Proving which isomer is lower

Example 1: Ti(OH)H (triplet) or Ti(O)H₂ (singlet), in 6-31G

A. Ti(OH)H, bent to 120°. Its nuclei are fixed at these points, in Å:
Ti 0.011 0.091 −0.499
O −0.108 −0.064 1.32
H3 0.64 −0.16 1.915
H4 −0.019 −1.326 −1.492
We keep 12 electrons in 30 localized ROHF/6-31G orbitals of the triplet, and freeze 20 core electrons. They are 5 filled, 2 half filled, 5 empty valence and 18 outer. Its Hartree–Fock energy is −924.35191 hartree.

B. Ti(O)H₂, trigonal planar at the metal. Its nuclei are fixed at these points, in Å:
Ti 0 0 −0.351
O 0 0 1.269
H3 0 1.498 −1.216
H4 0 −1.498 −1.216
We keep 12 electrons in 30 localized RHF/6-31G orbitals, and freeze 20 core electrons. They are 6 filled, 6 empty valence and 18 outer. Its Hartree–Fock energy is −924.26101 hartree.

Each has a Hamiltonian H in its orbitals, defined by its integrals rounded to doubles. Let E(A) and E(B) be their lowest energies as a triplet and a singlet respectively, in this finite basis and not the continuum. They are in millihartree, each measured from its own Hartree–Fock energy as rounded above. Hartree–Fock means the solution that our iterations reach, which need not be the lowest. Bounds are proved, rounding errors included, and other numbers are only computed. The bounds on each energy are rounded outwards, and their sums and differences come from the printed numbers. A solve can stop short of its optimum, usually by under 0.1 millihartree, so two solves of the same program can differ slightly. We want the change in total energy from A to B, with the nuclei fixed. Hartree–Fock puts it at 90.90, so it is D = 90.90 + E(B) − E(A).

To gauge the correlation, we look at some of the strongest pair excitations, which move both electrons of a filled orbital i to an empty one a. Each couples to Hartree–Fock by K = (ia|ia) and lies Δ above it, so mixing in that one alone changes the energy by Δ/2 − √(Δ²/4 + K²).
A. Pair excitations: σ(O–H3) → σ*(O–H3) has K = 185 and Δ = 2063, which give −16.5; p(O) → outer py(O) has K = 142 and Δ = 2564, which give −7.8.
B. Pair excitations: πx(Ti–O) → πx*(Ti–O) has K = 118 and Δ = 910, which give −15.1; σ(Ti–O) → σ*(Ti–O) has K = 144 and Δ = 1442, which give −14.2.

A lower bound L comes from a semidefinite program that writes H − L as a sum of squares, plus terms that vanish at this electron number and spin. The P, Q and G conditions supply the squares O†O in which O is a sum of terms a_p a_q (P), of terms a†_p a†_q (Q), or of terms a†_p a_q and a constant (G). The T2′ condition supplies (C + u)†(C + u) + (C + v)(C + v)†, whose three-body parts cancel. Here C is a sum of cubic terms a†_p a_q a_r, and u and v are sums of single annihilators. For a singlet we use the doublet part of T2′, in which C has spin ½, and otherwise its terms that change S_z by ½, in the state with S_z = S. The dual program minimizes the energy over one- and two-electron density matrices that give the vanishing terms a zero mean and no allowed square a negative one. No real state need have these relaxed density matrices. A square's mean is a quadratic form in its coefficients, so each condition says that this form's matrix has no negative eigenvalue. To write it, we normal-order the terms with respect to Hartree–Fock, and count distinct products of spin-orbital operators as orthonormal.

Upper bounds come from selected-CI trial states. For each energy we try two or more choices of orbitals and starting point, suggested by a rough solve with T2′ in full, and keep the most promising.

Errors don't cancel when we bound each energy separately: a lower bound on D needs lower bounds on the energies that it adds and upper bounds on those that it subtracts. We first compute a series of bounds on each energy, from cheap to costly. To see which of them matter for D, we then start from the cheapest and bring in the others one at a time. Each step goes where the slack is, as judged from the bounds already in use. We estimate each energy as its trial state's plus the second-order perturbation correction, and a bound's slack as its distance from that estimate. If a lower bound passes the estimate, we measure the slack from that bound instead. Where a second-order correction has too many terms to sum, we estimate it from a random sample of them. Until the sign of D is proved, we aim to prove the sign of its present estimate. A lower bound is raised by allowing T2′ on more index triples pqr, with any u and v. Occupied means filled or half filled in Hartree–Fock, and outer orbitals are the empty ones beyond the valence shells. We give the lowest eigenvalue of that T2′ matrix at the previous lower bound's relaxed density matrices, in thousandths. A negative eigenvalue is a violation, and any above −0.05 is shown as 0.

We start with the smallest trial states, and the lower bounds from P, Q and G alone:
energy | determinants | in | upper bound | correction | estimate | lower bound
E(A) | 3,000 | localized orbitals | −153.64 | −29.83 | −183.47 | −235.62
E(B) | 2,900 | natural orbitals | −258.63 | −35.43 | −294.06 | −338.38
So D ≥ 90.90 − 338.38 + 153.64 = −93.84 and D ≤ 90.90 − 258.63 + 235.62 = 67.89, and we estimate D ≈ −19.69.

Step 1, aiming to prove D < 0. The slack that we can reduce is 52.15 below E(A) and 35.43 above E(B).
We take the next lower bound on E(A), which allows T2′ on the 1470 triples with q and r occupied, where the lowest eigenvalue is −10.5. Then E(A) ≥ −226.23, which gains 9.39.
So D ≤ 90.90 − 258.63 + 226.23 = 58.50.

Step 2, aiming to prove D < 0. The slack that we can reduce is 42.76 below E(A) and 35.43 above E(B).
We take the next lower bound on E(A), which allows T2′ on the 11130 triples with q or r occupied, where the lowest eigenvalue is −21.6. Then E(A) ≥ −202.77, which gains 23.46.
So D ≤ 90.90 − 258.63 + 202.77 = 35.04.

Step 3, aiming to prove D < 0. The slack that we can reduce is 19.30 below E(A) and 35.43 above E(B).
We take the next trial state for E(B), of about 15,000 determinants. Then E(B) ≤ −275.70, which gains 17.07, and the correction of −15.90 makes the estimate −291.60.
So D ≤ 90.90 − 275.70 + 202.77 = 17.97.

Step 4, aiming to prove D < 0. The slack that we can reduce is 19.30 below E(A) and 15.90 above E(B).
We take the next lower bound on E(A), which allows T2′ on all 27000 triples, where the lowest eigenvalue is −11.0. Then E(A) ≥ −193.23, which gains 9.54.
So D ≤ 90.90 − 275.70 + 193.23 = 8.43.

Step 5, aiming to prove D < 0. The slack that we can reduce is 15.90 above E(B).
We take the next trial state for E(B), of about 73,000 determinants. Then E(B) ≤ −283.82, which gains 8.12, and the correction of −6.39 makes the estimate −290.21.
So D ≤ 90.90 − 283.82 + 193.23 = 0.31.

Step 6, aiming to prove D < 0. The slack that we can reduce is 6.39 above E(B).
We take the next trial state for E(B), of about 730,000 determinants. Then E(B) ≤ −289.06, which gains 5.24, and the correction of −1.63 makes the estimate −290.69.
So D ≤ 90.90 − 289.06 + 193.23 = −4.93.

That proves that B lies below A. We go on to narrow the interval.

Step 7. The slack that we can reduce is 29.83 above E(A), 47.69 below E(B) and 1.63 above E(B).
We take the next lower bound on E(B), which allows T2′ on the 1080 triples with q and r occupied, where the lowest eigenvalue is −13.9. Then E(B) ≥ −328.26, which gains 10.12.
So D ≥ 90.90 − 328.26 + 153.64 = −83.72.

Step 8. The slack that we can reduce is 29.83 above E(A), 37.57 below E(B) and 1.63 above E(B).
We take the next lower bound on E(B), which allows T2′ on the 9720 triples with q or r occupied, where the lowest eigenvalue is −22.5. Then E(B) ≥ −302.97, which gains 25.29.
So D ≥ 90.90 − 302.97 + 153.64 = −58.43.

Step 9. The slack that we can reduce is 29.83 above E(A), 12.28 below E(B) and 1.63 above E(B).
We take the next trial state for E(A), of about 15,000 determinants. Then E(A) ≤ −171.58, which gains 17.94, and the correction of −15.72 makes the estimate −187.30.
So D ≥ 90.90 − 302.97 + 171.58 = −40.49.

Step 10. The slack that we can reduce is 15.72 above E(A), 12.28 below E(B) and 1.63 above E(B).
We take the next trial state for E(A), of about 300,000 determinants. Then E(A) ≤ −184.78, which gains 13.20, and the correction of −4.26 makes the estimate −189.04.
So D ≥ 90.90 − 302.97 + 184.78 = −27.29.

Step 11. The slack that we can reduce is 4.26 above E(A), 12.28 below E(B) and 1.63 above E(B).
We take the next lower bound on E(B), which allows T2′ on all 27000 triples, where the lowest eigenvalue is −5.6. Then E(B) ≥ −293.58, which gains 9.39.
So D ≥ 90.90 − 293.58 + 184.78 = −17.90.

Step 12. The slack that we can reduce is 4.26 above E(A) and 1.63 above E(B).
We take the next trial state for E(A), of about 1.5 million determinants. Then E(A) ≤ −188.24, which gains 3.46, and the correction of −2.26 makes the estimate −190.50.
So D ≥ 90.90 − 293.58 + 188.24 = −14.44.

Step 13. The slack that we can reduce is 1.63 above E(B).
We take the next trial state for E(B), of about 2.5 million determinants. Then E(B) ≤ −290.10, which gains 1.04, and the correction of −0.68 makes the estimate −290.78.
So D ≤ 90.90 − 290.10 + 193.23 = −5.97.

In the end −14.44 ≤ D ≤ −5.97, which is about −9.1 to −3.7 kcal/mol. The estimated slack that remains is 5.53 in the lower bounds and 2.94 in the upper bounds.

Example 2: the radical BrHNO (SMILES [NH]OBr) or the radical BrHNO (SMILES O[N]Br), in 3-21G

The definitions and methods carry over from above, with every symbol now referring to this example.

A. The radical BrHNO (SMILES [NH]OBr). Its nuclei are fixed at these points, in Å:
N 0.111 0.25 −2.195
O −0.065 −0.524 −1.273
Br 0.004 0.037 0.793
H −0.415 1.134 −2.218
We keep 19 electrons in 26 localized ROHF/3-21G orbitals of the doublet, and freeze 32 core electrons. They are 9 filled, 1 half filled, 3 empty valence and 13 outer. Its Hartree–Fock energy is −2689.03821 hartree.

B. The radical BrHNO (SMILES O[N]Br). Its nuclei are fixed at these points, in Å:
O 0.366 −1.896 0
N −0.628 −0.95 0
Br 0.045 0.702 0
H −0.097 −2.748 0
We keep 19 electrons in 26 localized ROHF/3-21G orbitals of the doublet, and freeze 32 core electrons. They are 9 filled, 1 half filled, 3 empty valence and 13 outer. Its Hartree–Fock energy is −2689.09132 hartree.

Let E(A) and E(B) be their lowest doublet energies, in this finite basis and not the continuum. They are in millihartree, each measured from its own Hartree–Fock energy as rounded above. We want the change in total energy from A to B, with the nuclei fixed. Hartree–Fock puts it at −53.11, so it is D = −53.11 + E(B) − E(A).

A. Pair excitations: π(N–O) → π*(N–O) has K = 184 and Δ = 791, which give −40.7; σ(N–H) → σ*(N–H) has K = 170 and Δ = 1919, which give −14.9.
B. Pair excitations: σ(O–N) → σ*(O–N) has K = 202 and Δ = 1945, which give −20.8; σ(N–Br) → σ*(N–Br) has K = 147 and Δ = 1376, which give −15.5.

We take the state with S_z = S, and use the terms of T2′ that change S_z by ½.

We start with the smallest trial states, and the lower bounds from P, Q and G alone:
energy | determinants | in | upper bound | correction | estimate | lower bound
E(A) | 993 | localized orbitals | −169.14 | −155.46 | −324.60 | −391.80
E(B) | 993 | localized orbitals | −213.38 | −54.41 | −267.79 | −345.82
So D ≥ −53.11 − 345.82 + 169.14 = −229.79 and D ≤ −53.11 − 213.38 + 391.80 = 125.31, and we estimate D ≈ 3.70.

Step 1, aiming to prove D > 0. The slack that we can reduce is 155.46 above E(A) and 78.03 below E(B).
We take the next trial state for E(A), of about 9,900 determinants. Then E(A) ≤ −268.48, which gains 99.34, and the correction of −26.20 makes the estimate −294.68.
So D ≥ −53.11 − 345.82 + 268.48 = −130.45.

We now estimate D ≈ −26.22.

Step 2, aiming to prove D < 0. The slack that we can reduce is 97.12 below E(A) and 54.41 above E(B).
We take the next lower bound on E(A), which allows T2′ on the 2600 triples with q and r occupied, where the lowest eigenvalue is −18.9. Then E(A) ≥ −367.42, which gains 24.38.
So D ≤ −53.11 − 213.38 + 367.42 = 100.93.

Step 3, aiming to prove D < 0. The slack that we can reduce is 72.74 below E(A) and 54.41 above E(B).
We take the next lower bound on E(A), which allows T2′ on the 10920 triples with q or r occupied, where the lowest eigenvalue is −21.6. Then E(A) ≥ −321.12, which gains 46.30.
So D ≤ −53.11 − 213.38 + 321.12 = 54.63.

Step 4, aiming to prove D < 0. The slack that we can reduce is 26.44 below E(A) and 54.41 above E(B).
We take the next trial state for E(B), of about 5,000 determinants. Then E(B) ≤ −246.06, which gains 32.68, and the correction of −26.52 makes the estimate −272.58.
So D ≤ −53.11 − 246.06 + 321.12 = 21.95.

Step 5, aiming to prove D < 0. The slack that we can reduce is 26.44 below E(A) and 26.52 above E(B).
We take the next trial state for E(B), of about 99,000 determinants. Then E(B) ≤ −265.85, which gains 19.79, and the correction of −7.87 makes the estimate −273.72.
So D ≤ −53.11 − 265.85 + 321.12 = 2.16.

Step 6, aiming to prove D < 0. The slack that we can reduce is 26.44 below E(A) and 7.87 above E(B).
We take the next lower bound on E(A), which allows T2′ on all 17576 triples, where the lowest eigenvalue is −5.9. Then E(A) ≥ −310.23, which gains 10.89.
So D ≤ −53.11 − 265.85 + 310.23 = −8.73.

That proves that B lies below A. We go on to narrow the interval.

Step 7. The slack that we can reduce is 26.20 above E(A), 72.10 below E(B) and 7.87 above E(B).
We take the next lower bound on E(B), which allows T2′ on the 2600 triples with q and r occupied, where the lowest eigenvalue is −19.5. Then E(B) ≥ −320.03, which gains 25.79.
So D ≥ −53.11 − 320.03 + 268.48 = −104.66.

Step 8. The slack that we can reduce is 26.20 above E(A), 46.31 below E(B) and 7.87 above E(B).
We take the next lower bound on E(B), which allows T2′ on the 10920 triples with q or r occupied, where the lowest eigenvalue is −15.0. Then E(B) ≥ −283.45, which gains 36.58.
So D ≥ −53.11 − 283.45 + 268.48 = −68.08.

Step 9. The slack that we can reduce is 26.20 above E(A), 9.73 below E(B) and 7.87 above E(B).
We take the next trial state for E(A), of about 200,000 determinants. Then E(A) ≤ −294.19, which gains 25.71, and the correction of −11.44 makes the estimate −305.63.
So D ≥ −53.11 − 283.45 + 294.19 = −42.37.

Step 10. The slack that we can reduce is 11.44 above E(A), 9.73 below E(B) and 7.87 above E(B).
We take the next trial state for E(A), of about 990,000 determinants. Then E(A) ≤ −301.49, which gains 7.30, and the correction of −5.10 makes the estimate −306.59.
So D ≥ −53.11 − 283.45 + 301.49 = −35.07.

Step 11. The slack that we can reduce is 5.10 above E(A), 9.73 below E(B) and 7.87 above E(B).
We take the next lower bound on E(B), which allows T2′ on all 17576 triples, where the lowest eigenvalue is −2.5. Then E(B) ≥ −275.37, which gains 8.08.
So D ≥ −53.11 − 275.37 + 301.49 = −26.99.

Step 12. The slack that we can reduce is 5.10 above E(A) and 7.87 above E(B).
We take the next trial state for E(B), of about 990,000 determinants. Then E(B) ≤ −271.11, which gains 5.26, and the correction of −2.38 makes the estimate −273.49.
So D ≤ −53.11 − 271.11 + 310.23 = −13.99.

Step 13. The slack that we can reduce is 5.10 above E(A) and 2.38 above E(B).
We take the next trial state for E(A), of about 1.7 million determinants. Then E(A) ≤ −302.92, which gains 1.43, and the correction of −3.68 makes the estimate −306.60.
So D ≥ −53.11 − 275.37 + 302.92 = −25.56.

Step 14. The slack that we can reduce is 2.38 above E(B).
We take the next trial state for E(B), of about 2.4 million determinants. Then E(B) ≤ −272.08, which gains 0.97, and the correction of −1.20 makes the estimate −273.28.
So D ≤ −53.11 − 272.08 + 310.23 = −14.96.

In the end −25.56 ≤ D ≤ −14.96, which is about −16.0 to −9.4 kcal/mol. The estimated slack that remains is 5.72 in the lower bounds and 4.88 in the upper bounds.

Example 3: the radical CH₅N₂ (SMILES N[CH]N) or the radical CH₅N₂ (SMILES [CH2]NN), in STO-3G

The definitions and methods carry over from above, with every symbol now referring to this example.

A. The radical CH₅N₂ (SMILES N[CH]N, with its heavy atoms numbered from the left). Its nuclei are fixed at these points, in Å:
N1 −0.146 0.208 −1.19
C 0.151 −0.505 0
N3 0.074 0.179 1.221
H4 0.254 1.14 −1.177
H5 0.175 −0.292 −2.01
H6 −0.176 −1.532 0.005
H7 −0.032 1.178 1.097
H8 −0.625 −0.174 1.868
We keep 19 electrons in 17 localized ROHF/STO-3G orbitals of the doublet, and freeze 6 core electrons. They are 9 filled, 1 half filled and 7 empty valence. Its Hartree–Fock energy is −147.71111 hartree.

B. The radical CH₅N₂ (SMILES [CH2]NN, with its heavy atoms numbered from the left). Its nuclei are fixed at these points, in Å:
C 0.082 0.28 −1.202
N2 −0.147 −0.484 −0.067
N3 0.049 0.098 1.208
H4 −0.285 1.291 −1.178
H5 0.092 −0.247 −2.135
H6 0.267 −1.41 −0.098
H7 −0.758 0.682 1.418
H8 0.874 0.703 1.216
We keep 19 electrons in 17 localized ROHF/STO-3G orbitals of the doublet, and freeze 6 core electrons. They are 9 filled, 1 half filled and 7 empty valence. Its Hartree–Fock energy is −147.68508 hartree.

Let E(A) and E(B) be their lowest doublet energies, in this finite basis and not the continuum. They are in millihartree, each measured from its own Hartree–Fock energy as rounded above. We want the change in total energy from A to B, with the nuclei fixed. Hartree–Fock puts it at 26.03, so it is D = 26.03 + E(B) − E(A).

A. Pair excitations: σ(N1–H4) → σ*(N1–H4) has K = 170 and Δ = 1903, which give −15.1; σ(N1–H5) → σ*(N1–H5) has K = 169 and Δ = 1904, which give −14.9.
B. Pair excitations: σ(N2–N3) → σ*(N2–N3) has K = 176 and Δ = 1926, which give −16.0; σ(N3–H7) → σ*(N3–H7) has K = 170 and Δ = 1909, which give −15.0.

We take the state with S_z = S, and use the terms of T2′ that change S_z by ½.

Occupied means filled or half filled in Hartree–Fock.

We start with the smallest trial states, and the lower bounds from P, Q and G alone:
energy | determinants | in | upper bound | correction | estimate | lower bound
E(A) | 2,000 | localized orbitals | −159.78 | −9.31 | −169.09 | −231.56
E(B) | 997 | localized orbitals | −150.91 | −17.77 | −168.68 | −234.38
So D ≥ 26.03 − 234.38 + 159.78 = −48.57 and D ≤ 26.03 − 150.91 + 231.56 = 106.68, and we estimate D ≈ 26.44.

Step 1, aiming to prove D > 0. The slack that we can reduce is 9.31 above E(A) and 65.70 below E(B).
We take the next lower bound on E(B), which allows T2′ on the 1700 triples with q and r occupied, where the lowest eigenvalue is −24.0. Then E(B) ≥ −204.74, which gains 29.64.
So D ≥ 26.03 − 204.74 + 159.78 = −18.93.

Step 2, aiming to prove D > 0. The slack that we can reduce is 9.31 above E(A) and 36.06 below E(B).
We take the next lower bound on E(B), which allows T2′ on all 4913 triples, where the lowest eigenvalue is −21.5. Then E(B) ≥ −174.81, which gains 29.93.
So D ≥ 26.03 − 174.81 + 159.78 = 11.00.

That proves that A lies below B. We go on to narrow the interval.

Step 3. The slack that we can reduce is 62.47 below E(A), 9.31 above E(A) and 17.77 above E(B).
We take the next lower bound on E(A), which allows T2′ on the 1700 triples with q and r occupied, where the lowest eigenvalue is −23.7. Then E(A) ≥ −201.41, which gains 30.15.
So D ≤ 26.03 − 150.91 + 201.41 = 76.53.

Step 4. The slack that we can reduce is 32.32 below E(A), 9.31 above E(A) and 17.77 above E(B).
We take the next lower bound on E(A), which allows T2′ on all 4913 triples, where the lowest eigenvalue is −20.1. Then E(A) ≥ −172.11, which gains 29.30.
So D ≤ 26.03 − 150.91 + 172.11 = 47.23.

Step 5. The slack that we can reduce is 9.31 above E(A) and 17.77 above E(B).
We take the next trial state for E(B), of about 10,000 determinants. Then E(B) ≤ −169.72, which gains 18.81, and the correction of −3.55 makes the estimate −173.27.
So D ≤ 26.03 − 169.72 + 172.11 = 28.42.

Step 6. The slack that we can reduce is 9.31 above E(A) and 3.55 above E(B).
We take the next trial state for E(A), of about 40,000 determinants. Then E(A) ≤ −169.20, which gains 9.42, and the correction of −1.56 makes the estimate −170.76.
So D ≥ 26.03 − 174.81 + 169.20 = 20.42.

Step 7. The slack that we can reduce is 1.56 above E(A) and 3.55 above E(B).
We take the next trial state for E(B), of about 100,000 determinants. Then E(B) ≤ −172.62, which gains 2.90, and the correction of −0.80 makes the estimate −173.42.
So D ≤ 26.03 − 172.62 + 172.11 = 25.52.

Step 8. The slack that we can reduce is 1.56 above E(A) and 0.80 above E(B).
We take the next trial state for E(A), of about 200,000 determinants. Then E(A) ≤ −170.27, which gains 1.07, and the correction of −0.51 makes the estimate −170.78.
So D ≥ 26.03 − 174.81 + 170.27 = 21.49.

Step 9. The slack that we can reduce is 0.51 above E(A) and 0.80 above E(B).
We take the next trial state for E(B), of about 500,000 determinants. Then E(B) ≤ −173.24, which gains 0.62, and the correction of −0.21 makes the estimate −173.45.
So D ≤ 26.03 − 173.24 + 172.11 = 24.90.

Step 10. The slack that we can reduce is 0.51 above E(A) and 0.21 above E(B).
We take the next trial state for E(A), of about 1.6 million determinants. Then E(A) ≤ −170.71, which gains 0.44, and the correction of −0.06 makes the estimate −170.77.
So D ≥ 26.03 − 174.81 + 170.71 = 21.93.

Step 11. The slack that we can reduce is 0.21 above E(B).
We take the next trial state for E(B), of about 1.6 million determinants. Then E(B) ≤ −173.39, which gains 0.15, and the correction of −0.06 makes the estimate −173.45.
So D ≤ 26.03 − 173.39 + 172.11 = 24.75.

In the end 21.93 ≤ D ≤ 24.75, which is about 13.8 to 15.5 kcal/mol. The estimated slack that remains is 2.70 in the lower bounds and 0.12 in the upper bounds.